Quantum energy of scalar vibrations on a two-dimensional net with coordination 3 and 4 at T = 1/2

The infinite net has sites A, B, C and D in each cell (r₁,r₂). The bonds are A–B, A–C, A–D(0,−1), B–C(−1,0), B–D, B–D(−1,−1), C–D and their translates, where a bare letter means cell 0. Each site has one displacement u, with mass 1 and a pinning energy (1/2)u². Bonds have energy ½κ(u − u′)², with κ = 1 on every bond. With ħ and Boltzmann's constant 1, bound W, the excess of the quantum over the classical mean energy per mode.

Bounds are rounded outwards (lower ones down, upper ones up), and the gaps between them come from the printed numbers. The factor by which the site weights grow is rounded up to a multiple of 1/2.

W is the mean of g = T(y coth y − 1), y = √x, over the eigenvalues x = ω² of D, the matrix of force constants. As a sum of 2Tx/(x + ν²) over Matsubara frequencies ν, g(x) has derivatives of alternating sign. The absolute entries of D map the site weights (2, 3, 2, 3) to (16, 25, 16, 25), at most 17/2 times as much, so x ≤ 17/2, and pinning gives x ≥ 1.

Summing the squares in a row of Dᵏ gives the diagonal of D²ᵏ.
At A and C, D²: 4² + 3×1² = 19; D⁴: 19² + 2×9² + 8² + 2×2² + 4×1² = 599; D⁶: 102² + 2×68² + 55² + 2×27² + 2×14² + 2×13² + 7×2² + 4×1² = 24897; D⁸: 599² + 2×496² + 376² + 2×262² + 2×143² + 2×123² + 2×37² + 36² + 4×35² + 2×19² + 2×18² + 4×4² + 4×3² + 2×2² + 6×1² = 1211071.
At B and D, D²: 5² + 4×1² = 29; D⁴: 29² + 2×10² + 2×9² + 2×2² + 6×1² = 1217; D⁶: 183² + 2×83² + 2×68² + 2×27² + 2×15² + 4×14² + 2×3² + 4×2² + 6×1² = 59247; D⁸: 1217² + 2×654² + 2×496² + 2×262² + 2×162² + 2×144² + 2×143² + 2×56² + 2×38² + 2×37² + 2×20² + 2×19² + 2×18² + 4×4² + 4×3² + 2×2² + 6×1² = 3114881.

For k = 0, 1, …, the moments mₖ = ⟨xᵏ⟩ begin 1, 9/2, 24, 285/2, 908, 12149/2, 42072, 597683/2. The means of (17/2 − x)xᵏ begin 4, 57/4, 123/2, 1213/4, 3287/2, 38245/4. Those of (x − 1)xᵏ begin 7/2, 39/2, 237/2, 1531/2, 10333/2, 71995/2, and with both factors 41/4, 189/4, 967/4, 5361/4.

A Gauss, Radau or Lobatto rule replaces the spectrum by a few weighted nodes with the same moments up to order K, fixing none, one or both ends of x's range as nodes. The others are the roots of a polynomial that is orthogonal under the weight which vanishes at those ends. The rule integrates a Hermite interpolant of g, whose remainder has one sign, so rules with a node at 1 give lower bounds and the others upper bounds.
K = 1: Lobatto gives (8/15) g(1) + (7/15) g(17/2) ≈ 0.083 + 0.451, so W ≥ 0.534.
   Gauss gives g(9/2), so W ≤ 0.592.
K = 2: Radau gives (15/64) g(1) + (49/64) g(39/7) ≈ 0.0367 + 0.5370, so W ≥ 0.5737.
   Radau gives (64/79) g(57/16) + (15/79) g(17/2) ≈ 0.3954 + 0.1835, so W ≤ 0.5789.
K = 3: Lobatto gives (229/1480) g(1) + 0.72991 g(189/41) + (184/1595) g(17/2) ≈ 0.024218 + 0.440302 + 0.111475, so W ≥ 0.57599.
   Gauss, from the roots of 5x² − 46x + 87, gives 0.52579 g((23 − √94)/5) + 0.474214 g((23 + √94)/5) ≈ 0.20010 + 0.37655, so W ≤ 0.57665.
K = 4: Radau, from the roots of 69x² − 737x + 1770, gives (219/2204) g(1) + 0.5711205 g(3.646585) + 0.329515 g(7.03457) ≈ 0.015552 + 0.284217 + 0.276589, so W ≥ 0.576358.
   Radau, from the roots of 687x² − 5386x + 8625, gives 0.3877977 g(2.24323) + 0.5420086 g(5.59665) + 0.07019371 g(17/2) ≈ 0.127089 + 0.381519 + 0.067830, so W ≤ 0.576438.
K = 5: Lobatto, from the roots of 1963x² − 18519x + 39070, gives 0.0776332 g(1) + 0.4722000 g(3.185016) + 0.4033857 g(6.249013) + 0.0467811 g(17/2) ≈ 0.0121510 + 0.2096904 + 0.3093427 + 0.0452056, so W ≥ 0.576389.
   Gauss, from the roots of 219x³ − 3006x² + 12077x − 13410, gives 0.2561141 g(1.840362) + 0.5090464 g(4.512774) + 0.2348395 g(7.372892) ≈ 0.0703460 + 0.3018374 + 0.2042164, so W ≤ 0.576400.

Gaps are relative to the last row's midpoint, W ≈ 0.576.
K | W ≥ | W ≤ | gap/W
6 | 0.5763959 | 0.5763971 | 0.00021%
7 | 0.57639644 | 0.57639660 | 2.8×10⁻⁵%
These rules and 20 exact moments took 0.06 s. The Wigner–Kirkwood series begins 3/4 − 4/15 + 19/126 − 454/4725 ≈ 0.5380. Over a range of T, K = 7 gives:
T | W ≥ | W ≤
2 | 0.183474 | 0.183475
1 | 0.345736 | 0.345737
1/2 | 0.576396 | 0.576397
1/4 | 0.784907 | 0.784928
1/8 | 0.907990 | 0.908075

The derivatives of √x and ln x alternate too, so the K = 7 rules put the zero-point energy per mode at 1.032974 ≤ ⟨ω⟩/2 ≤ 1.033065. Applied to T ln(2 sinh y), which includes the classical T ln(ω/T), they give the whole free energy per mode, 1.01965 ≤ f ≤ 1.01990.